Do 5pσ and 5dπ cross in ArH¹⁸⁺?

An electron in ℝ³ has H = −½Δ − 18/r_A − 1/r_B in atomic units, with A and B fixed R apart. In ξ = (r_A+r_B)/R and η = (r_B−r_A)/R, the level 5pσ has axial angular momentum m = 0, 3 nodes in ξ and one node in η, and 5dπ has m = 1, 2 nodes in ξ and one node in η (the names are those of the united atom). Are their energies E(R) ever equal?

Bounds are rounded outwards (lower ones down, upper ones up). The column "apart by at least" and the percentage come from the printed bounds.

5pσ starts from charge 19's 5p as −361/50 − 6.931R². 4sσ and 5pσ never cross, so at large R they end at −81/8 (n = 4 on A) and −162/25 (n = 5 on A), 5pσ with parabolic numbers n₁ = 3, n₂ = 1. There it is about −162/25 − 1/R + 5/(6R²).
5dπ starts from charge 19's 5d as −361/50 − 0.4951R². 4pπ and 5dπ never cross, so at large R they end at −81/8 (n = 4 on A) and −162/25 (n = 5 on A), 5dπ with parabolic numbers n₁ = 2, n₂ = 1. There it is about −162/25 − 1/R + 5/(12R²).
These series put 5pσ lower at small R and 5dπ lower at large R.

With E = −2p²/R², 2r_Ar_B(H−E) is the sum of X = −∂(ξ²−1)∂ + m²/(ξ²−1) + p²(ξ²−1) − 19Rξ on ξ > 1 and Y = −∂(1−η²)∂ + m²/(1−η²) + p²(1−η²) − 17Rη on |η| < 1. 5pσ pairs X's fourth eigenvalue α with Y's second β, and 5dπ the third with the second. As α + β grows with p and vanishes at the level, a level is above a trial energy exactly when its α + β > 0 there. On Laguerre and Legendre series, X and Y are diagonal plus a sum of squares. Dropping the squares beyond a cut gives exact floors under α and β, and zeroing the coefficients beyond it gives ceilings.
At R = 0.2 and p = 0.3805, 5pσ has α ≤ −2.65 and β ≤ 2.63, so α + β ≤ −0.02; 5dπ has α ≥ −6.173 and β ≥ 6.189, so α + β ≥ 0.016. So 5pσ < −2(0.3805/0.2)² < 5dπ.
At R = 0.3 and p = 0.57, 5pσ has α ≥ −2.836 and β ≥ 2.856, so α + β ≥ 0.02; 5dπ has α ≤ −6.372 and β ≤ 6.364, so α + β ≤ −0.008. So 5dπ < −2(0.57/0.3)² < 5pσ.
Hence they cross between 0.2 and 0.3. At 0.3, cuts at N Laguerre and L Legendre terms give:
N | L | 5dπ | 5pσ | apart by at least | time
5 | 3 | [−9.25, −7.18] | [−11.31, −7.06] | overlap | 6 ms
6 | 3 | [−8.41, −7.18] | [−10.05, −7.06] | overlap | 6 ms
7 | 5 | [−7.54, −7.22] | [−8.78, −7.20] | overlap | 6 ms
8 | 5 | [−7.23, −7.22] | [−8.07, −7.20] | overlap | 7 ms
10 | 5 | [−7.2250, −7.2243] | [−7.2100, −7.2065] | 0.0143 | 7 ms
10 | 7 | [−7.2244, −7.2243] | [−7.2068, −7.2067] | 0.0175 | 7 ms

Bisecting [0.2, 0.3], with cuts that enclose each level to 1/30 of their difference before rounding:
R | 5pσ | 5dπ | lower | N, L (each the larger of the two levels')
0.25 | [−7.2364, −7.2363] | [−7.2289, −7.2286] | 5pσ | 12, 6
0.28 | [−7.2187, −7.2186] | [−7.2266, −7.2265] | 5dπ | 11, 6
0.26 | [−7.2306, −7.2305] | [−7.2282, −7.2280] | 5pσ | 11, 6
0.27 | [−7.2247, −7.2245] | [−7.2274, −7.2273] | 5dπ | 11, 6
0.265 | [−7.22757, −7.22756] | [−7.22777, −7.22775] | 5dπ | 11, 7
0.262 | [−7.2294, −7.2293] | [−7.2280, −7.2279] | 5pσ | 11, 6
0.264 | [−7.22816, −7.22815] | [−7.22784, −7.22782] | 5pσ | 11, 7
0.2645 | [−7.227856, −7.227855] | [−7.227795, −7.227793] | 5pσ | 11, 7
A crossing lies in [0.2645, 0.265], a range of 0.19%. The product RE falls as R grows, by the virial theorem, so the energy there is between 0.265×(−7.2276)/0.2645 ≥ −7.242 and 0.2645×(−7.2278)/0.265 ≤ −7.214, using long cuts for 5pσ's floor at 0.265 and its ceiling at 0.2645.

There, uncertified, 5pσ has kinetic energy 7.07, ⟨ξ⟩ = 4.14 and ⟨η⟩ = −0.05 in its eigenfunctions of X and Y, and 5dπ has 7.21, 5.29 and −0.03, so the slopes differ by 0.14/0.265 ≈ 0.53.

Since RE falls, on a stretch [x, y] the difference 5pσ − 5dπ is at least (y × 5pσ's floor at y − x × 5dπ's ceiling at x)/y:
on [0.5946, 0.6], (0.5946×7.148 − 0.6×7.068)/0.6 ≥ 0.0156;
on [0.5893, 0.5946], (0.5893×7.15 − 0.5946×7.07)/0.5946 ≥ 0.0162;
on [0.584, 0.5893], (0.584×7.152 − 0.5893×7.072)/0.5893 ≥ 0.0156;
on [0.5788, 0.584], (0.5788×7.153 − 0.584×7.074)/0.584 ≥ 0.0153;
on [0.5736, 0.5788], (0.5736×7.155 − 0.5788×7.076)/0.5788 ≥ 0.0147;
on [0.5685, 0.5736], (0.5685×7.156 − 0.5736×7.078)/0.5736 ≥ 0.0143;
on [0.5635, 0.5685], (0.5635×7.158 − 0.5685×7.079)/0.5685 ≥ 0.0160;
on [0.3, 0.3003], (0.3×7.224 − 0.3003×7.207)/0.3003 ≥ 0.00978.
With 122 more such stretches, not shown, that excludes a crossing from 0.3 to 0.6.